Band bottom of a hexagonal array of quantum dots with space group P6̄m2

A particle in the infinite continuum has H = −∇²/(4π²) + V. The cell is spanned by two unit vectors 120° apart and a perpendicular one of length 0.8. With centres in fractional coordinates, V = −8 in a ball of radius 0.27 centred at (0, 0, 0); V = −4 in a ball of radius 0.18 centred at (1/3, 2/3, 0); and V = 0 elsewhere. Bound its least energy E₀.

Bounds are rounded outwards (lower ones down, upper ones up), and each term in a sum's upper bound is rounded up. Percentage widths come from the printed numbers.

The balls fill f = (4π/3)×0.27³/(0.8×√3/2) ≈ 0.119003 and (4π/3)×0.18³/(0.8×√3/2) ≈ 0.03526 of the cell. So ⟨V⟩ ≈ −1.0931, its variance is σ² ≈ 6.986, and −8 ≤ E₀ ≤ −1.09. Wave vectors are listed in the reciprocal basis, so exp(2πi G·r) is periodic for integers G = (h, j, l), and |G|² = (4/3)[h² + hj + j² + 1.171875l²]. The ground state is periodic, and every wave but the constant has kinetic energy t = |G|² ≥ 4/3. Temple's bound fails, since 4/3 − 8 doesn't exceed ⟨V⟩. Capping all those t at 4/3 lowers H to 4/3 + V minus 4/3 times the projector on the constant. So E is a lower bound if 4/3 + V − E is positive, with harmonic mean at least 4/3. At E = −6.86 that mean is 1/(0.119003/(4/3 − 1.14) + 0.03526/(4/3 + 2.86) + 0.845737/(4/3 + 6.86)) ≈ 1.375.

The Fourier coefficients are V(G) = Σ V f F S, where F = 3(sin x − x cos x)/x³ at x = 2π|G| × radius, and S is the mean of exp(−2πi G·r) over the centres. Let w sum |V(G)|² over a set of equivalent G, so that by Parseval the w total σ². Off the constant, H ≥ t − 8, so by the Schur complement any E below −20/3 with Σ w/(t − 8 − E) ≤ ⟨V⟩ − E is a lower bound. Try E = −7.22, with F and w calculated from unrounded values:

G | count | t | x | F | S | w | w/(t − 0.78) ≤
(1, 0, 0) | 6 | 4/3 | 1.96, 1.31 | 0.665, 0.840 | 1, −0.5 − 0.866i | 2.041 | 3.689
(0, 0, 1) | 2 | 1.5625 | 2.12, 1.41 | 0.617, 0.814 | 1, 1 | 0.9857 | 1.260
(1, 0, 1) | 12 | 139/48 | 2.89, 1.92 | 0.380, 0.675 | 1, −0.5 − 0.866i | 1.264 | 0.598
(1, 1, 0) | 6 | 4 | 3.39, 2.26 | 0.233, 0.573 | 1, 1 | 0.5509 | 0.172
(2, 0, 0) | 6 | 16/3 | 3.92, 2.61 | 0.105, 0.465 | 1, −0.5 + 0.866i | 0.0460 | 0.011
(1, 1, 1) | 12 | 5.5625 | 4.00, 2.67 | 0.087, 0.447 | 1, 1 | 0.255 | 0.054
(0, 0, 2) | 2 | 6.25 | 4.24, 2.83 | 0.041, 0.398 | 1, 1 | 0.0180 | 0.004
(2, 0, 1) | 12 | 331/48 | 4.45, 2.97 | 0.006, 0.355 | 1, −0.5 + 0.866i | 0.0271 | 0.005

The remaining 1.80, or 26% of σ², has t ≥ 91/12 and adds at most 0.265. The total, 6.058, is under ⟨V⟩ − E ≥ 6.126, so E₀ ≥ −7.22, which is worse than −6.86.

Now keep all waves below t = Λ, and write [g] for a function's matrix in them. Schur's bound subtracts ([V²] − [V]²)/(Λ − 8 − E) from [V]. Capping the kinetic energy at Λ replaces [V] by [1/(Λ + V − E)]⁻¹ − Λ + E, since a positive g is at least [1/g]⁻¹. Either way, E is a lower bound if t plus that matrix has no eigenvalue below E.

waves | Λ | Ritz (upper) | Schur | capped | width/(⟨V⟩ − E₀) | time
1 | 4/3 | −1.09 | −7.73 | −6.86 | 125% | 5 ms
21 | 4 | −4.86 | −7.58 | −6.05 | 26% | 9 ms
47 | 6.90 | −5.53 | −6.26 | −5.87 | 7.4% | 15 ms
149 | 14.1 | −5.65 | −5.83 | −5.77 | 2.6% | 84 ms
393 | 26.9 | −5.683 | −5.732 | −5.724 | 0.89% | 0.7 s
977 | 148/3 | −5.692 | −5.711 | −5.710 | 0.39% | 8.2 s

So −5.710 ≤ E₀ ≤ −5.692. From 149 waves on, the width falls about as Λ^−1.5. The Ritz state has kinetic energy 1.8, and 94% and 0.0092% of its weight in the two sets of balls, which fill 12% and 3.5%.

Second-order perturbation theory has Σw/t ≈ 1.531 + 0.631 + 0.436 + 0.138 + 0.009 + 0.046 + 0.003 + 0.004, plus at most 0.238. Its energy, in [−4.13, −3.89], is provably too high.

At other strengths:

V scaled by | ⟨V⟩ | capped, one wave | E₀ from 393 waves
−1 | 1.09 | 0.17 | [0.311, 0.319]
0.25 | −0.27 | −1.00 | [−0.618, −0.612]
1 | −1.09 | −6.86 | [−5.724, −5.683]
4 | −4.37 | −30.84 | [−29.30, −29.13]